Extending a lower bound as orbitals are added: 6 electrons in 5 orbitals of the molecule C=N[SiH2]C

The molecule C₂H₇NSi (SMILES C=N[SiH2]C, with its heavy atoms numbered from the left). Bond lengths in Å: C1–N 1.25; N–Si 1.72. We keep 6 electrons in 5 localized RHF/6-31G* orbitals, and freeze the other 34. Filled in the mean field: 1 = σ(N–Si), 2 = sp(N), 3 = π(C1–N). Empty: 4 = π*(C1–N), 5 = σ*(N–Si).

Let a_p and b_p remove an up and a down electron from orbital p, and E_pq = a_p†a_q + b_p†b_q. Then H = Σ h_pq E_pq + ½ Σ (pq|rs) (E_pq E_rs − δ_qr E_ps) is defined by these rounded integrals, with h_pq = h_qp and (pq|rs) = (qp|rs) = (rs|pq). Any others are set to zero. That can drop small repulsion integrals, apart from their mean field, which we add to h. With that and the rounding, this H is only a model of the active space. Energies are in millihartree.
h11 = −3392, h22 = −3117, h33 = −2753, h44 = −2355, h55 = −1818, h12 = −182, h13 = −1, h15 = −512, h25 = −46, h34 = 567, h35 = 15, h45 = −5
(11|11) = 730, (11|22) = 533, (11|33) = 456, (11|44) = 442, (11|55) = 479, (22|22) = 689, (22|33) = 471, (22|44) = 463, (22|55) = 376, (33|33) = 499, (33|44) = 499, (33|55) = 322, (44|44) = 538, (44|55) = 311, (55|55) = 407
(12|12) = 44, (13|13) = 33, (14|14) = 31, (15|15) = 97, (23|23) = 28, (24|24) = 29, (25|25) = 17, (34|34) = 147, (35|35) = 9, (45|45) = 10
(11|12) = 18, (11|15) = 118, (11|25) = 24, (11|34) = −146, (11|35) = −2, (11|45) = 2, (22|12) = 45, (22|15) = 121, (22|25) = 11, (22|34) = −142, (22|35) = −3, (22|45) = 2, (33|15) = 89, (33|34) = −48, (33|35) = −4, (44|12) = 5, (44|15) = 94, (44|34) = −10, (44|35) = −4, (55|12) = 11, (55|13) = −2, (55|15) = 38, (55|25) = 18, (55|34) = −88
(12|15) = 12, (12|25) = 16, (12|34) = −20, (13|14) = −30, (13|23) = 11, (13|24) = −15, (13|35) = 9, (13|45) = −14, (14|23) = −13, (14|24) = 17, (14|35) = −10, (14|45) = 15, (15|25) = 2, (15|34) = −50, (15|35) = −2, (23|24) = −27, (23|35) = 3, (23|45) = −6, (24|35) = −4, (24|45) = 8, (25|34) = −10, (34|45) = −2, (35|45) = −8

We have numbered the empty orbitals roughly in order of falling occupation, from a preliminary diagonalization of the whole active space. We begin with orbitals 1 to 4, dropping every term of H that has another, and then bring back orbital 5. H, E₀, the operators and the sums over orbitals always refer to the orbitals kept so far.

E₀ is the lowest energy of this finite-basis H for 6 electrons with total spin 0. ⟨H⟩ is linear in the moments γ_pq = ⟨E_pq⟩ and Γ(pq|rs) = ⟨E_pq E_rs⟩ − δ_qr γ_ps, the spin-free one- and two-electron reduced density matrices (RDMs). As H is real, we can take the state to be real, with γ_pq = γ_qp and Γ(pq|rs) = Γ(rs|pq) = Γ(qp|sr). Minimizing ⟨H⟩ over all values of the moments that meet a chosen set of necessary conditions is a semidefinite program, and gives a lower bound (the variational 2-RDM method, or bootstrap).

Our operators are the excitations E_pq, the triplet excitations M_pq = √6 b_p†a_q, the singlet pairs S_pq = b_q a_p + b_p a_q, the triplet pairs T_pq = √6 a_q a_p, the hole pairs S† and T†, and c_p = √2 a_p and c†. The square roots only clear fractions. Averaging a state over all directions of its spin leaves γ and Γ unchanged, so we always do so, for trial states too. Then γ and Γ determine the averages of our operators' products. Normal ordering gives
⟨E_pq†E_rs⟩ = δ_pr γ_qs + Γ(qp|rs)
⟨M_pq†M_rs⟩ = 3δ_pr γ_qs − Γ(qp|rs) − 2Γ(qs|rp)
⟨S_pq†S_rs⟩ = Γ(pr|qs) + Γ(ps|qr)
For holes, add 2δ_pq w_rs + 2δ_rs w_pq − δ_ps w_rq − δ_rq w_ps to each Γ(pq|rs), where w = δ − γ.

The N-representability conditions that we impose are:
- Sum rules, two for the number of electrons and one for the total spin: Σ γ_pp = 6, Σ_r Γ(pq|rr) = 5γ_pq and Σ_r Γ(pr|rq) = −γ_pq.
- Box bounds: 0 ≤ γ_pp ≤ 2, 0 ≤ Γ(pp|qq) ≤ 4, and any other γ is within ±1 and Γ within ±2.
- ⟨A†A⟩ ≥ 0 for each single operator A above.
- The square O†O has ⟨O†O⟩ ≥ 0 for every real combination O of the operators in a chosen basis, so that their moment matrix ⟨A†B⟩ is positive semidefinite. It has a block for each type of operator, and the constant 1 counts as type E. Complete blocks give the P (S, T), Q (S†, T†) and G (E, M) conditions. With only two holes, as at the start, Q alone would already be exact.

This H is small enough to diagonalize, so we do that first. To make a trial state, we take the main kets of the exact lowest state, and optimize and round their amplitudes. This trial state, which we don't normalize, gives an upper bound. In its kets, pq creates the singlet pair a_p†b_q† + a_q†b_p†, and pp creates a_p†b_p†.
ψ = 200|11 22 33⟩ − 38|11 22 44⟩ − 5|11 33 44⟩ + 3|11 22 34⟩ − 3|22 33 44⟩
Its energy is U ≈ −11004.982, and its correlation energy, counted from its first ket, is 29. The orbitals hold 2.00, 2.00, 1.93 and 0.07 electrons. By the gap we mean U minus the lower bound, and by a gain or loss a rise or fall of the lower bound. We also solve with complete blocks beforehand, and use that bound and E₀ to judge our progress and decide when to stop.

We start with the operators that act only within orbitals {1, 2} or {3, 4}:
Complete blocks: c, c†
Block E: 1, E11, E12, E21, E22, E33, E34, E43, E44
Block M: M11, M12, M21, M22, M33, M34, M43, M44
Block S: all but S13, S14, S23 and S24
Block S†: all but S13†, S14†, S23† and S24†
Block T: T12, T34
Block T†: T12†, T34†
The bound is then −11005.146.

At each step we look for single operators or small groups that would rule out the current minimizer, and shortlist them, mainly by cheap estimates that use ψ. We try each candidate by solving again, and keep the one that raises the bound most per operator. Those that we show or work through are picked afterwards: the winner, and a sample that favours large gains and violations. Choices are made before rounding, and ties or very near ties are broken arbitrarily. Gains, losses and computed bounds follow from the rounded gaps, so a very small gain or loss shows as zero. Moments, matrix entries, weights and other diagnostics are each rounded from unrounded values, so they can disagree in the last digits, or show as zero when small. Numbers are computed in floating point unless they are called proved. Proved bounds are rounded outwards, and the windows between them come from the printed numbers, as do percentages. By the minimizer we mean the optimal moments, taken near their analytic centre if they aren't unique.

We add nothing here, and accept this gap against the 0.131 that complete blocks would leave. We try removing each operator in turn, and drop 16 that add little. We keep these, with a gap of 0.164:
Block E: 1, E12, E21, E22, E33, E34, E43, E44
Block M: M11, M12, M21, M33, M34, M43, M44
Block S†: all but S13†, S14†, S23† and S24†
Block T†: T12†, T34†
Block c†: c1†, c3†

The sum-of-squares certificate for the conditions that we chose, rounded to rational numbers and verified in exact arithmetic, proves E₀ ≥ −11005.147.

With the trial state, we have proved −11005.147 ≤ E₀ ≤ −11004.982, a window of 0.165, or 0.57% of ψ's correlation energy. Our earlier diagonalization gave E₀ ≈ −11005.113, so the lower bound is off by 0.034 and the upper by 0.131.

Now bring back orbital 5, σ*(N–Si). That can lower E₀, so the last lower bound need not hold.

As before, we first diagonalize H, solve with complete blocks, and make a trial state:
ψ = 500|11 22 33⟩ − 92|11 22 44⟩ − 27|22 33 55⟩ − 11|11 33 44⟩ + 9|15 22 34⟩ + 7|11 22 34⟩ − 7|22 33 44⟩ − 6|13 22 45⟩ + 6|22 44 55⟩ − 5|11 33 55⟩ + 4|12 33 44⟩ − 4|15 22 33⟩ − 3|11 23 45⟩
Its energy is U ≈ −11014.589, and its correlation energy, counted from its first ket, is 39. The orbitals hold 1.99, 2.00, 1.93, 0.07 and 0.01 electrons.

With the basis that we have, the bound is −13397.

No operator in the basis acts on the new orbital yet. So for as long as box bounds account for over 30% of the gap, we try whole classes of operators that do, and keep the class that gains most per operator if it closes at least a fifth of the gap. The gap is 2382.
The off-diagonal moments that lower the minimizer's energy most, relative to ψ, are γ15 = 0.67 (−0.01 in ψ; coefficient −1024 in ⟨H⟩, counting every term with this moment), Γ(11|34) = 2 (0.04 in ψ; coefficient −292 in ⟨H⟩) and Γ(15|22) = −2 (−0.03 in ψ; coefficient 242 in ⟨H⟩).
add | gain
E15, E25, E35, E45 | 1006
E15, E25, E35, E45, E51, E52, E53, E54, E55 | 1908
E51, E52, E53, E54 | 806
M15, M25, M35, M45 | 1161
M15, M25, M35, M45, M51, M52, M53, M54, M55 | 1666
M51, M52, M53, M54 | 632
S15, S25, S35, S45, S55 | 473
S15†, S25†, S35†, S45†, S55† | 1211
T15, T25, T35, T45 | 54
T15†, T25†, T35†, T45† | 89
We keep M15, M25, M35 and M45.

The dual solution is a certificate: it writes ⟨H⟩ as the bound plus nonnegative terms, such as weighted squares. A term's slack is its value in ψ, so the slacks add up to the gap and show where the bound, or ψ, falls short. In a tight certificate, an operator's square can therefore have a large weight only if the operator nearly annihilates ψ. A certificate's split into squares isn't unique, so squares that we quote in different places can come from different splits.

The gap is 1221.
Terms with most slack, taking at most one from each block: 97(2 + Γ(15|15)) has 184; 86(2 − Γ(15|43)) has 174; 90(2 − Γ(15|34)) has 172.
Off the diagonal, the energy is lowered most by Γ(15|44) = −2 (0.00 in ψ; coefficient 188 in ⟨H⟩), Γ(15|33) = −2 (−0.03 in ψ; coefficient 178 in ⟨H⟩), Γ(11|34) = 1.06 (0.04 in ψ; coefficient −292 in ⟨H⟩) and Γ(15|43) = 2 (−0.02 in ψ; coefficient −100 in ⟨H⟩).
add | gain
E15, E25, E35, E45 | 617
E15, E25, E35, E45, E51, E52, E53, E54, E55 | 931
E51, E52, E53, E54 | 470
M51, M52, M53, M54 | 333
M51, M52, M53, M54, M55 | 505
S15, S25, S35, S45, S55 | 195
S15†, S25†, S35†, S45†, S55† | 712
T15, T25, T35, T45 | 41
T15†, T25†, T35†, T45† | 138
We keep E15, E25, E35 and E45.

The gap is 604.
Terms with most slack: 97(2 + Γ(15|15)) has 184; 30(2 + Γ(14|54)) has 60.
Off the diagonal, the energy is lowered most by Γ(15|15) = −2 (−0.11 in ψ; coefficient 97 in ⟨H⟩), Γ(14|54) = −2 (0.00 in ψ; coefficient 30 in ⟨H⟩), Γ(13|54) = 2 (0.00 in ψ; coefficient −28 in ⟨H⟩) and Γ(14|53) = 2 (0.00 in ψ; coefficient −20 in ⟨H⟩).
add | gain
E51, E52, E53, E54 | 302
E51, E52, E53, E54, E55 | 314
M51, M52, M53, M54 | 300
M51, M52, M53, M54, M55 | 311
S15, S25, S35, S45, S55 | 11
S15†, S25†, S35†, S45†, S55† | 541
T15, T25, T35, T45 | 0
T15†, T25†, T35†, T45† | 0
We keep S15†, S25†, S35†, S45† and S55†.

The gap is 63.3.
Slack in each block or other part of the certificate, leaving out any that rounds to zero: box bounds 32, E 7, M 5, S† 19.
Off the diagonal, the energy is lowered most by Γ(13|54) = 2 (0.00 in ψ; coefficient −28 in ⟨H⟩), Γ(23|54) = 2 (0.00 in ψ; coefficient −12 in ⟨H⟩) and Γ(15|34) = 0.25 (0.09 in ψ; coefficient −100 in ⟨H⟩).
add | gain
E51, E52, E53, E54 | 24.2
E51, E52, E53, E54, E55 | 30.0
M51, M52, M53, M54 | 20.0
M51, M52, M53, M54, M55 | 25.8
S15, S25, S35, S45, S55 | 2.8
T15, T25, T35, T45 | 0.0
T15†, T25†, T35†, T45† | 24.3
We keep T15†, T25†, T35† and T45†.

If a square averages to −v at the minimizer, forcing it up to zero should raise the bound by about kv²/2, where k is its stiffness. A new operator often gains more than that, since it allows other squares too. One extra solve gives the stiffness of every square: 1/k = gᵀ(∇²Φ)⁻¹g, where g is the gradient of that average with respect to the independent moments, and Φ = −μ Σ log det is the interior-point solver's barrier, summed over the blocks and scalar inequalities, at the central path's point with μ = gap/200.

Step 1. The gap is 39.0. We try 42 candidates, and show 9.
Terms with most slack: the square of S11† + 0.58 S15† + 0.34 S25† + 0.3 S22† + … with weight 53 has 15; 4.0(2 − Γ(15|35)) has 8.
(a) The minimizer has Γ(24|52) = −1.47 (0.00 in ψ; coefficient 0 in ⟨H⟩), γ44 = 0.06, γ45 = 0.00, γ55 = 0.03, Γ(24|42) = −0.06 and Γ(25|52) = −0.03. For O = E24 + E25,
⟨O†O⟩ = [γ44 + Γ(24|42)] + [γ55 + Γ(25|52)] + 2[γ45 + Γ(24|52)] = 0.00 + 0.00 − 2.94 = −2.94, against less than 0.01 in ψ.
Adding E24 would give the enlarged matrix the lowest eigenvalue −1.5, whose eigenvector's square has stiffness 5.4, which suggests a gain of 6.1. It gains 2.6.
(b) The minimizer has Γ(15|35) = 2 (0.00 in ψ; coefficient −4 in ⟨H⟩), γ33 = 1.94, Γ(11|55) = 0.01, Γ(15|51) = 0.00, Γ(33|55) = 0.04 and Γ(35|53) = −0.02. For O = M15 + 0.6 M53,
⟨O†O⟩ = [3γ55 − 2Γ(11|55) − Γ(15|51)] + 0.36[3γ33 − 2Γ(33|55) − Γ(35|53)] − 3.6Γ(15|35) = 0.07 + 2.07 − 7.20 = −5.06, against 2.1 in ψ.
Adding M53 would give eigenvalue −3.8 and stiffness 11, so we expect 79, except that a gain can't exceed the gap. It gains 8.8.
(c) The minimizer has γ11 = 1.97. For O = E35 − 0.6 E51,
⟨O†O⟩ = [γ55 + Γ(35|53)] + 0.36[γ11 + Γ(15|51)] − 1.2Γ(15|35) = 0.01 + 0.71 − 2.40 = −1.68, against 0.72 in ψ.
Adding E51 would give eigenvalue −1.3 and stiffness 90, so we expect 76, except that a gain can't exceed the gap. It gains 16.9.
Gains from other candidates: M14 → 2.8; M51 → 12.5; M54 → 4.6; S13 and S55 → 7.4; S13† → 12.7; T24† → 2.5.
We keep E51, which moves an electron from σ(N–Si) to σ*(N–Si). To see why E15 and E51 go together, note that E15|22 33 55⟩ = E51|11 22 33⟩. These kets have amplitudes −27 and 500 in ψ, so they cancel in E15 + 0.054 E51. Its square averages to 0.0047 in ψ, against 0.011 for E15 alone. The new certificate has E51 in the square of E15 − 0.69 E34 + 0.11 E51 − 0.08 E35 − 0.3 + …, with weight 221, and its cross terms with E51 supply all of the coefficient −4 of Γ(15|35) in ⟨H⟩.

Step 2. The gap is 22.11. We try 41 candidates, and show 8.
(a) The minimizer has Γ(45|45) = −1.57 (0.00 in ψ; coefficient 10 in ⟨H⟩), γ44 = 0.07, γ55 = 0.02, Γ(44|55) = 0.02 and Γ(45|54) = −0.01. For O = M45 − M54,
⟨O†O⟩ = [3γ55 − 2Γ(44|55) − Γ(45|54)] + [3γ44 − 2Γ(44|55) − Γ(45|54)] + 6Γ(45|45) = 0.03 + 0.18 − 9.42 = −9.21, against 0.23 in ψ.
Adding M54 would give eigenvalue −4.6 and stiffness 1.0, so we expect 11. It gains 6.54.
(b) The minimizer has γ35 = −0.035 (0.00 in ψ; coefficient 30 in ⟨H⟩), γ33 = 1.934, γ55 = 0.017, Γ(11|33) = 3.851, Γ(11|35) = 0.005, Γ(11|55) = 0.007, Γ(13|31) = −1.93, Γ(13|51) = 0.003 and Γ(15|51) = 0.00. For O = M13 + M15,
⟨O†O⟩ = [3γ33 − 2Γ(11|33) − Γ(13|31)] + [3γ55 − 2Γ(11|55) − Γ(15|51)] + 2[3γ35 − 2Γ(11|35) − Γ(13|51)] = 0.030 + 0.037 − 0.236 = −0.169, against 0.039 in ψ.
Adding M13 would give eigenvalue −0.11 and stiffness 0.45, so we expect less than 0.01. It gains 0.41.
(c) For O = E45 + E54,
⟨O†O⟩ = [γ55 + Γ(45|54)] + [γ44 + Γ(45|54)] + 2Γ(45|45) = 0.01 + 0.06 − 3.14 = −3.07, against 0.08 in ψ.
Adding E54 would give eigenvalue −1.5 and stiffness 8.9, so we expect 10. It gains 6.43.
Gains from other candidates: E23 → 0.28; M22 → 2.30; M53 → 1.60; M55 → 2.30; T24† → 2.09.
We keep M54, which moves an electron from π*(C1–N) to σ*(N–Si) and flips its spin.

Step 3. The gap is 15.57. We try 40 candidates, and show 13.
Terms with most slack: the square of S11† + 0.69 S33† + 0.43 S22† + 0.43 S35† + … with weight 8.4 has 5.2; the square of M15 + 0.4 M25 − 0.35 M44 − 0.32 M33 + … with weight 75 has 3.6; the square of E15 − 0.59 E34 + 0.27 E25 + 0.35 + … with weight 209 has 1.2.
(a) The minimizer has Γ(11|45) = −1.32 (0.00 in ψ; coefficient 4 in ⟨H⟩), γ11 = 1.98, γ22 = 2.00, γ55 = 0.02, Γ(11|11) = 1.98, Γ(11|22) = 3.96, Γ(22|22) = 2.00, Γ(22|45) = 0.00 and Γ(45|54) = −0.01. For O = E45 + 0.7 E11 − 0.6 E22,
⟨O†O⟩ = [γ55 + Γ(45|54)] + 0.49[γ11 + Γ(11|11)] + 0.36[γ22 + Γ(22|22)] + 1.4Γ(11|45) − 1.2Γ(22|45) − 0.84Γ(11|22) = 0.01 + 1.94 + 1.44 − 1.85 + 0.00 − 3.33 = −1.79, against 0.06 in ψ.
Adding E11 would give eigenvalue −1.1 and stiffness 47, so we expect 28, except that a gain can't exceed the gap. It gains 5.89.
(b) The minimizer has Γ(24|52) = −2 (0.00 in ψ; coefficient 0 in ⟨H⟩) and Γ(44|55) = 0.02. For O = M22 − M45,
⟨O†O⟩ = [3γ22 − 3Γ(22|22)] + [3γ55 − 2Γ(44|55) − Γ(45|54)] + 2[Γ(22|45) + 2Γ(24|52)] = 0.00 + 0.03 − 8.00 = −7.97, against 0.02 in ψ.
Adding M22 would give eigenvalue −5.6 and stiffness 1.9, so we expect 30, except that a gain can't exceed the gap. It gains 5.56.
(c) The minimizer has Γ(45|55) = 1.33 (0.00 in ψ; coefficient 0 in ⟨H⟩) and Γ(55|55) = 0.01. For O = M45 + M55,
⟨O†O⟩ = [3γ55 − 2Γ(44|55) − Γ(45|54)] + [3γ55 − 3Γ(55|55)] − 6Γ(45|55) = 0.03 + 0.03 − 7.98 = −7.92, against 0.03 in ψ.
Adding M55 would give eigenvalue −5.6 and stiffness 1.9, so we expect 30, except that a gain can't exceed the gap. It gains 5.56.
Gains from other candidates: E14 → 5.45; E55 → 5.89; M23 → 0.48; M24 → 4.69; S24 and S25 → 4.37; S24† → 4.51; T14 and T15 → 4.35; T13† → 0.46; T23† → 0.45; T24† → 4.48.
We keep E11, which counts the electrons in σ(N–Si).

Step 4. The gap is 9.68. We try 38 candidates, and show 13.
Slack by part: E 2.4, M 4.5, S† 2.6, T† 0.2.
(a) The minimizer has Γ(14|35) = 0.17 (−0.01 in ψ; coefficient −20 in ⟨H⟩). For A = S13† and B = S45†,
⟨A†A⟩ = 2 − γ11 − γ33 + Γ(11|33) + Γ(13|31) = 0.006
⟨A†B⟩ = Γ(14|35) + Γ(15|34) = 0.29, ⟨B†B⟩ = 2 − γ44 − γ55 + Γ(44|55) + Γ(45|54) = 1.92
So O = A − 0.1B has ⟨O†O⟩ = −0.033, against 0.0066 in ψ.
Adding S13† would give eigenvalue −0.052 and stiffness 0.031, so we expect less than 0.01. It gains 2.83.
(b) The minimizer has Γ(14|35) = 0.17 (−0.01 in ψ; coefficient −20 in ⟨H⟩). For A = M15, B = M34, C = M43 and D = M51,
⟨A†A⟩ = 3γ55 − 2Γ(11|55) − Γ(15|51) = 0.037
⟨A†B⟩ = −2Γ(13|45) − Γ(15|43) = −0.082, ⟨B†B⟩ = 3γ44 − 2Γ(33|44) − Γ(34|43) = 0.20
⟨A†C⟩ = −2Γ(14|35) − Γ(15|34) = −0.45, ⟨B†C⟩ = −3Γ(34|34) = 1.06, ⟨C†C⟩ = 3γ33 − 2Γ(33|44) − Γ(34|43) = 5.77
⟨A†D⟩ = −3Γ(15|15) = 0.50, ⟨B†D⟩ = −2Γ(14|35) − Γ(15|34) = −0.45, ⟨C†D⟩ = −2Γ(13|45) − Γ(15|43) = −0.08, ⟨D†D⟩ = 3γ11 − 2Γ(11|55) − Γ(15|51) = 5.93
So O = A − 0.8B + 0.2C − 0.1D has ⟨O†O⟩ = −0.10, against 0.018 in ψ.
Adding M51 would give eigenvalue −0.082 and stiffness 500, so we expect 1.7. It gains 2.87.
(c) The minimizer has Γ(14|54) = −0.093 (0.00 in ψ; coefficient 30 in ⟨H⟩), γ44 = 0.07, γ55 = 0.02, Γ(11|44) = 0.13, Γ(14|41) = −0.07, Γ(44|55) = 0.02 and Γ(45|54) = −0.01. For O = M14 − M45,
⟨O†O⟩ = [3γ44 − 2Γ(11|44) − Γ(14|41)] + [3γ55 − 2Γ(44|55) − Γ(45|54)] + 6Γ(14|54) = 0.02 + 0.03 − 0.56 = −0.51, against 0.028 in ψ.
Adding M14 would give eigenvalue −0.26 and stiffness 0.20, so we expect 0.01. It gains 1.06.
Gains from other candidates: E13 → 0.45; E14 → 0.93; E24 → 0.16; E53 → 0.25; M22 → 0.32; S15, S33 and S44 → 1.01; S15 and S44 → 0.75; S14† → 0.05; S23† → 0.02; T14, T15 and T35 → 0.12.
We keep M51, which moves an electron from σ(N–Si) to σ*(N–Si) and flips its spin. Note that M15|22 33 55⟩ = −M51|11 22 33⟩. These kets have amplitudes −27 and 500 in ψ, so they cancel in M15 − 0.054 M51. Its square averages to 0.00087 in ψ, against 0.018 for M15 alone.

Step 5. The gap is 6.81. We try 36 candidates, and show 7.
Terms with most slack: the square of S12† + 0.89 S15† + 0.81 S11† + 0.67 S22† + … with weight 79 has 1.7; the square of M15 + 0.62 M21 + 0.59 M25 + 0.42 M12 + … with weight 70 has 1.5.
Off the diagonal, the energy is lowered most by Γ(15|34) = 0.127 (0.093 in ψ; coefficient −100 in ⟨H⟩), Γ(11|34) = 0.051 (0.043 in ψ; coefficient −292 in ⟨H⟩), Γ(22|34) = 0.049 (0.042 in ψ; coefficient −284 in ⟨H⟩) and Γ(14|35) = 0.06 (−0.01 in ψ; coefficient −20 in ⟨H⟩).
add | lowest eigenvector of the enlarged matrix | eigenvalue −v | eigenvector's square in ψ | k | kv²/2 | gain
E52 | 0.8 E34 − 0.5 E25 + 0.3 E15 − 0.05 E52 + … | −0.0041 | 0.0034 | 12000 | 0.10 | 0.44
M14 | 0.7 M45 − 0.7 M14 + 0.2 M15 + 0.1 M12 + … | −0.11 | 0.015 | 0.12 | <0.01 | 0.33
M22 | 0.7 M22 − 0.6 M45 + 0.2 M34 − 0.2 M54 + … | −0.049 | 0.014 | 48 | 0.06 | 0.12
M24 | 0.7 M24 + 0.6 M44 − 0.3 M45 − 0.2 M11 + … | −0.090 | 0.0083 | 0.0034 | <0.01 | 0.06
S13† | S13† − 0.2 S22† − 0.2 S25† + 0.1 S33† + … | −0.019 | 0.010 | 0.023 | <0.01 | 0.60
S14† | 0.7 S14† + 0.6 S12† + 0.4 S15† − 0.1 S11† + … | −0.016 | 0.0065 | 0.014 | <0.01 | 0.03
S23† | 0.8 S23† + 0.4 S34† − 0.3 S25† − 0.2 S22† + … | −0.024 | 0.0083 | 0.018 | <0.01 | 0.27
We keep S13†, which puts a singlet pair into σ(N–Si) and π(C1–N). Note that S13†|13 22 45⟩ = −2 S45†|11 22 33⟩ and S13†|15 22 34⟩ = S45†|11 22 33⟩. In ψ, |13 22 45⟩, |15 22 34⟩ and |11 22 33⟩ have amplitudes −6, 9 and 500, so they cancel in S13† − 0.042 S45†. Its square averages to 0.00020 in ψ, against 0.0037 for S13† alone. The new certificate has S13† in the square of S13† − 0.07 S45† − 0.03 S15† + …, with weight 81, and its cross terms with S13† supply −12 of the coefficient −20 of Γ(14|35) in ⟨H⟩.

Step 6. The gap is 6.21. We try 37 candidates, and show 9.
add | eigenvector | −v | in ψ | k | kv²/2 | gain
E14 | 0.7 E14 + 0.7 E45 − 0.07 E22 − 0.07 E15 + … | −0.057 | 0.0054 | 0.63 | <0.01 | 0.57
E32 | 0.7 E45 + 0.3 E35 + 0.3 E11 − 0.3 E32 + … | −0.0038 | 0.0093 | 0.51 | <0.01 | 0.01
E52 | 0.8 E34 − 0.5 E25 + 0.3 E15 − 0.04 E52 + … | −0.0038 | 0.0033 | 27000 | 0.19 | 0.38
M14 | 0.7 M45 − 0.7 M14 + 0.09 M15 + 0.09 M44 + … | −0.18 | 0.015 | 0.065 | <0.01 | 0.74
M22 | 0.7 M22 − 0.6 M45 + 0.2 M34 + 0.2 M35 + … | −0.049 | 0.011 | 58 | 0.07 | 0.21
M24 | 0.7 M24 − 0.6 M45 + 0.4 M44 − 0.1 M25 + … | −0.078 | 0.010 | 0.0065 | <0.01 | 0.09
S15, S33, S44 | 0.7 S44 + 0.7 S15 + 0.1 S33 | −0.12 | 0.005 | 120 | 0.86 | 0.63
S14† | 0.7 S14† − 0.5 S11† + 0.3 S12† + 0.3 S15† + … | −0.017 | 0.0054 | 0.010 | <0.01 | 0.07
T14†, T24† | 0.6 T14† + 0.6 T24† − 0.3 T35† − 0.2 T25† + … | −0.042 | 0.0082 | 1.7 | <0.01 | 0.19
We keep M14, which moves an electron from π*(C1–N) to σ(N–Si) and flips its spin. Since M14 puts an electron into the nearly full σ(N–Si), it nearly annihilates ψ, and its square averages to only 0.0075 there. The new certificate has M14 in the square of M45 − 0.64 M35 + 0.34 M15 − 0.16 M14 + …, with weight 21, and its cross terms with M14 supply 20 of the coefficient 30 of Γ(14|54) in ⟨H⟩.

Step 7. The gap is 5.47. We try 36 candidates, and show 8.
Slack by part: single operators 0.3, E 0.9, M 2.0, S† 1.9, T† 0.4.
add | eigenvector | −v | in ψ | k | kv²/2 | gain
E54 | 0.8 E35 + 0.4 E45 − 0.3 E54 − 0.09 E12 + … | −0.0070 | 0.0087 | 1600 | 0.04 | 0.05
M22 | 0.7 M22 − 0.5 M45 + 0.4 M34 + 0.2 M35 + … | −0.025 | 0.0063 | 150 | 0.05 | 0.20
M42 | 0.9 M35 + 0.3 M54 − 0.3 M45 + 0.03 M42 + … | −0.0053 | 0.029 | 64 | <0.01 | 0.08
M52 | 0.8 M34 − 0.5 M25 + 0.3 M15 + 0.05 M52 + … | −0.012 | 0.0090 | 700 | 0.05 | 0.38
M55 | 0.6 M55 + 0.5 M45 − 0.4 M34 + 0.3 M44 + … | −0.021 | 0.0092 | 160 | 0.04 | 0.20
S11, S34, S55 | 0.7 S55 − 0.7 S34 + 0.05 S11 | −0.040 | 0.0037 | 330 | 0.26 | 0.10
S23† | 0.9 S23† − 0.3 S25† − 0.2 S22† − 0.1 S33† + … | −0.017 | 0.0067 | 0.043 | <0.01 | 0.66
T24† | 0.7 T12† + 0.7 T24† − 0.1 T35† + 0.1 T15† + … | −0.0057 | 0.0032 | 0.54 | <0.01 | 0.00
We keep S23†, which puts a singlet pair into sp(N) and π(C1–N). Since S23† puts an electron into the nearly full sp(N), it nearly annihilates ψ, and its square averages to only 0.0003 there. The new certificate has S23† in the square of S23† − 0.04 S13† − 0.04 S45† + …, with weight 111, and its cross terms with S23† supply −8.9 of the coefficient −20 of Γ(25|34) in ⟨H⟩.

Step 8. The gap is 4.81. We try 35 candidates, and show 9.
Terms with most slack: the square of M45 − 0.38 M35 − 0.07 M14 + 0.04 M33 + … with weight 51 has 1.0; the square of S11† + 0.61 S22† + 0.48 S12† + 0.46 S25† + … with weight 100 has 0.8; the square of T15† + 0.41 T34† + 0.17 T25† + … with weight 89 has 0.41.
Off the diagonal, the energy is lowered most by Γ(15|15) = −0.133 (−0.108 in ψ; coefficient 97 in ⟨H⟩), Γ(15|34) = 0.113 (0.093 in ψ; coefficient −100 in ⟨H⟩), Γ(22|34) = 0.049 (0.042 in ψ; coefficient −284 in ⟨H⟩) and Γ(11|34) = 0.049 (0.043 in ψ; coefficient −292 in ⟨H⟩).
add | eigenvector | −v | in ψ | k | kv²/2 | gain
E24 | 0.7 E24 + 0.5 E45 + 0.3 E25 − 0.2 E15 + … | −0.019 | 0.0049 | 0.38 | <0.01 | 0.05
E42 | 0.8 E15 + 0.5 E35 + 0.2 E45 − 0.04 E42 + … | −0.0029 | 0.0036 | 140 | <0.01 | 0.00
E52 | 0.7 E25 − 0.5 E34 − 0.5 E15 + 0.03 E52 + … | −0.0018 | 0.0014 | 42000 | 0.07 | 0.15
E54 | 0.9 E35 − 0.3 E54 + 0.3 E45 − 0.2 E21 + … | −0.0074 | 0.0076 | 2900 | 0.08 | 0.09
M52 | 0.7 M25 − 0.6 M34 − 0.4 M15 − 0.03 M52 + … | −0.0063 | 0.0042 | 4000 | 0.08 | 0.13
M53 | 0.8 M35 − 0.3 M45 + 0.3 M54 − 0.05 M53 + … | −0.010 | 0.032 | 770 | 0.04 | 0.16
M55 | 0.7 M55 + 0.5 M45 + 0.4 M44 − 0.3 M34 + … | −0.019 | 0.012 | 170 | 0.03 | 0.22
S11, S34, S55 | 0.7 S55 − 0.7 S34 + 0.05 S11 | −0.042 | 0.0036 | 470 | 0.41 | 0.15
T14†, T24† | 0.7 T14† + 0.6 T24† + 0.3 T15† − 0.2 T35† + … | −0.029 | 0.0077 | 0.20 | <0.01 | 0.49
We keep T14† and T24†.

In tables, O combines the new operators, and perhaps some already in the basis, so that its square has a negative average at the minimizer.

Steps 9 to 12, showing only what we keep:
step | gap | add | O | ⟨O†O⟩ | in ψ | gain
9 | 4.32 | M22 | M22 + 0.9 M34 − 0.16 M43 | −0.020 | 0.0019 | 0.36
10 | 3.96 | E52 | E25 − 0.8 E34 − 0.6 E15 − 0.14 E43 + 0.05 E52 | −0.0039 | 0.0037 | 0.24
11 | 3.72 | M24 | M24 − M45 | −0.14 | 0.024 | 0.18
12 | 3.54 | M41, M53 | M35 + 0.3 M54 + 0.04 M41 − 0.04 M53 | −0.014 | 0.027 | 0.22

With 31 operators added, the gap is 3.32. We stop here to keep the program small. We try removing each operator in turn, and drop E35, E45, S35†, T25†, T45†, c1† and c3†, which add little. The gap is then 3.39.

The sum-of-squares certificate for the conditions that we chose, rounded to rational numbers and verified in exact arithmetic, proves E₀ ≥ −11017.98. These are some of its main squares:
weight | operator | slack
313 | E15 + 0.19 E22 − 0.16 E34 − 0.75 + … | 0.21
178 | E34 + 0.22 E44 + 0.19 E33 + 0.18 E43 + … | 0.31
169 | E44 + 0.98 E33 + 0.59 E22 − 3.32 + … | 0.24
74 | M15 − 0.36 M25 − 0.18 M22 − 0.14 M44 + … | 0.16
58 | M34 − 0.5 M44 − 0.33 M33 − 0.18 M43 + … | 0.16
The sum E33 + E44 counts the electrons in π(C1–N) and π*(C1–N) together, and that number fluctuates much less than its parts: its variance is 0.0031 in ψ, against 0.13 for E44 alone.

With the trial state, we have proved −11017.98 ≤ E₀ ≤ −11014.58, a window of 3.40, or 8.7% of ψ's correlation energy. Our earlier diagonalization gave E₀ ≈ −11014.78, so the lower bound is off by 3.20 and the upper by 0.20.

Here is a summary, with the gaps that complete blocks would leave, alone and with the T1 and T2 conditions (⟨O†O + OO†⟩ ≥ 0 for every cubic O):
orbitals | operators kept | gap | with P, Q and G | with T1 and T2 too
4 | 25 | 0.164 | 0.131 | 0.131
5 | 49 | 3.39 | 1.444 | 0.193